Power iteration with two-sided bounds for hard-core bosons on a graph of six sites and ten bonds

The bonds ⟨ij⟩ are 1–2, 2–3, 2–4, 2–5, 2–6, 3–5, 3–6, 4–5, 4–6, 5–6. N bosons, at most one to a site, have H = Σ [V nᵢnⱼ − t(bᵢ†bⱼ + bⱼ†bᵢ)]. Enclose the lowest eigenvalue E₀ for
  (a) N = 2; t = 1 on 1–2, 3–5, 3–6, 4–5, 4–6 and 2 elsewhere; V = 4 on 1–2, 2–5, 2–6, 5–6 and 2 elsewhere
  (b) N = 2; t = 1; V = 2
  (c) N = 2; t = 1; V = −2

Bounds are rounded outwards (lower ones down, upper ones up). Percentages come from the rounded numbers as printed.

(a) No off-diagonal element is positive, so by Perron–Frobenius some ground state is nonnegative and has every symmetry. Up to the site permutations (3 4) and (5 6), the amplitudes (with their weights) are ψ₁ on 110000 (1), ψ₂ on 101000 (2), ψ₃ on 100010 (2), ψ₄ on 011000 (2), ψ₅ on 010010 (2), ψ₆ on 001100 (1), ψ₇ on 001010 (4), ψ₈ on 000011 (1). The weight w counts the configurations that share an amplitude. H is symmetric for the squared norm Σ wψ², and ⟨H⟩ = Σ wψ(Hψ)/Σ wψ². On the amplitudes, H acts as
  (Hψ)₁ = 4ψ₁ − 4ψ₂ − 4ψ₃
  (Hψ)₂ = −2ψ₁ − 2ψ₃ − ψ₄
  (Hψ)₃ = −2ψ₁ − 2ψ₂ − 2ψ₃ − ψ₅
  (Hψ)₄ = −ψ₂ + 2ψ₄ − 2ψ₅ − 2ψ₆ − 4ψ₇
  (Hψ)₅ = −ψ₃ − 2ψ₄ + 2ψ₅ − 4ψ₇ − 2ψ₈
  (Hψ)₆ = −4ψ₄ − 4ψ₇
  (Hψ)₇ = −2ψ₄ − 2ψ₅ − ψ₆ − ψ₈
  (Hψ)₈ = −4ψ₅ − 4ψ₇ + 4ψ₈

For any positive ψ, E₀ lies between the least and the greatest ratio Hψ/ψ (Collatz–Wielandt), taken entry by entry. A well-chosen constant minus H amplifies the ground state. Apply 3 − H repeatedly, removing common factors. Each row gives valid bounds, rounded outwards, with the first entry that sets each, and the best are kept:
ψ | Hψ | least ratio | greatest ratio
(1, 1, 1, 1, 1, 1, 1, 1) | (−4, −5, −7, −7, −7, −8, −6, −4) | −8.0000 (ψ₆) | −4.0000 (ψ₁)
(7, 8, 10, 10, 10, 11, 9, 7) | (−44, −44, −60, −66, −60, −76, −58, −48) | −6.9091 (ψ₆) | −5.5000 (ψ₂)
(65, 68, 90, 96, 90, 109, 85, 69) | (−372, −406, −536, −614, −580, −724, −550, −424) | −6.6423 (ψ₆) | −5.7230 (ψ₁)
The last ψ has ⟨H⟩ = (−24180 − 55216 − 96480 − 117888 − 104400 − 78916 − 187000 − 29256)/(4225 + 9248 + 16200 + 18432 + 16200 + 11881 + 28900 + 4761) ≤ −6.3118.

Hence −6.6423 ≤ E₀ ≤ −6.3118, a gap of 5.2% of the trial energy's depth below the best unsymmetrized configuration (at 0). Numerically (uncertified) E₀ ≈ −6.3502, so the lower bound has 88% of the slack.

(b) Now
  (Hψ)₁ = 2ψ₁ − 2ψ₂ − 2ψ₃
  (Hψ)₂ = −ψ₁ − 2ψ₃ − ψ₄
  (Hψ)₃ = −ψ₁ − 2ψ₂ − ψ₃ − ψ₅
  (Hψ)₄ = −ψ₂ + 2ψ₄ − 2ψ₅ − ψ₆ − 2ψ₇
  (Hψ)₅ = −ψ₃ − 2ψ₄ + ψ₅ − 2ψ₇ − ψ₈
  (Hψ)₆ = −2ψ₄ − 4ψ₇
  (Hψ)₇ = −ψ₄ − ψ₅ − ψ₆ + ψ₇ − ψ₈
  (Hψ)₈ = −2ψ₅ − 4ψ₇ + 2ψ₈

Apply 3 − H repeatedly:
ψ | Hψ | least ratio | greatest ratio
(1, 1, 1, 1, 1, 1, 1, 1) | (−2, −4, −5, −4, −5, −6, −3, −4) | −6.0000 (ψ₆) | −2.0000 (ψ₁)
(5, 7, 8, 7, 8, 9, 6, 7) | (−20, −28, −35, −30, −33, −38, −25, −26) | −4.3750 (ψ₃) | −3.7142 (ψ₈)
(35, 49, 59, 51, 57, 65, 43, 47) | (−146, −204, −249, −212, −237, −274, −177, −192) | −4.2204 (ψ₃) | −4.0851 (ψ₈)
(251, 351, 426, 365, 408, 469, 306, 333) | (−1052, −1468, −1787, −1518, −1693, −1954, −1269, −1374) | −4.1949 (ψ₃) | −4.1261 (ψ₈)
The last ψ has ⟨H⟩ = −8233964/1977127 ≤ −4.1646.

Hence −4.1949 ≤ E₀ ≤ −4.1646, a gap of 0.73% of the trial energy's depth below the best unsymmetrized configuration (at 0). Numerically E₀ ≈ −4.1649, so the lower bound has over 99% of the slack.

(c) Now
  (Hψ)₁ = −2ψ₁ − 2ψ₂ − 2ψ₃
  (Hψ)₂ = −ψ₁ − 2ψ₃ − ψ₄
  (Hψ)₃ = −ψ₁ − 2ψ₂ − ψ₃ − ψ₅
  (Hψ)₄ = −ψ₂ − 2ψ₄ − 2ψ₅ − ψ₆ − 2ψ₇
  (Hψ)₅ = −ψ₃ − 2ψ₄ − 3ψ₅ − 2ψ₇ − ψ₈
  (Hψ)₆ = −2ψ₄ − 4ψ₇
  (Hψ)₇ = −ψ₄ − ψ₅ − ψ₆ − 3ψ₇ − ψ₈
  (Hψ)₈ = −2ψ₅ − 4ψ₇ − 2ψ₈

Apply −H repeatedly:
ψ | Hψ | least ratio | greatest ratio
(1, 1, 1, 1, 1, 1, 1, 1) | (−6, −4, −5, −8, −9, −6, −7, −8) | −9.0000 (ψ₅) | −4.0000 (ψ₂)
(6, 4, 5, 8, 9, 6, 7, 8) | (−30, −24, −28, −58, −70, −44, −52, −62) | −7.7778 (ψ₅) | −5.0000 (ψ₁)
(15, 12, 14, 29, 35, 22, 26, 31) | (−82, −72, −88, −214, −260, −162, −195, −236) | −7.6130 (ψ₈) | −5.4666 (ψ₁)
(82, 72, 88, 214, 260, 162, 195, 236) | (−484, −472, −574, −1572, −1922, −1208, −1457, −1772) | −7.5085 (ψ₈) | −5.9024 (ψ₁)
The last ψ has ⟨H⟩ = −3631284/493412 ≤ −7.3595.

Hence −7.5085 ≤ E₀ ≤ −7.3595, a gap of 2.8% of the trial energy's depth below the best unsymmetrized configuration (at −2). Numerically E₀ ≈ −7.3833, so the lower bound has 84% of the slack.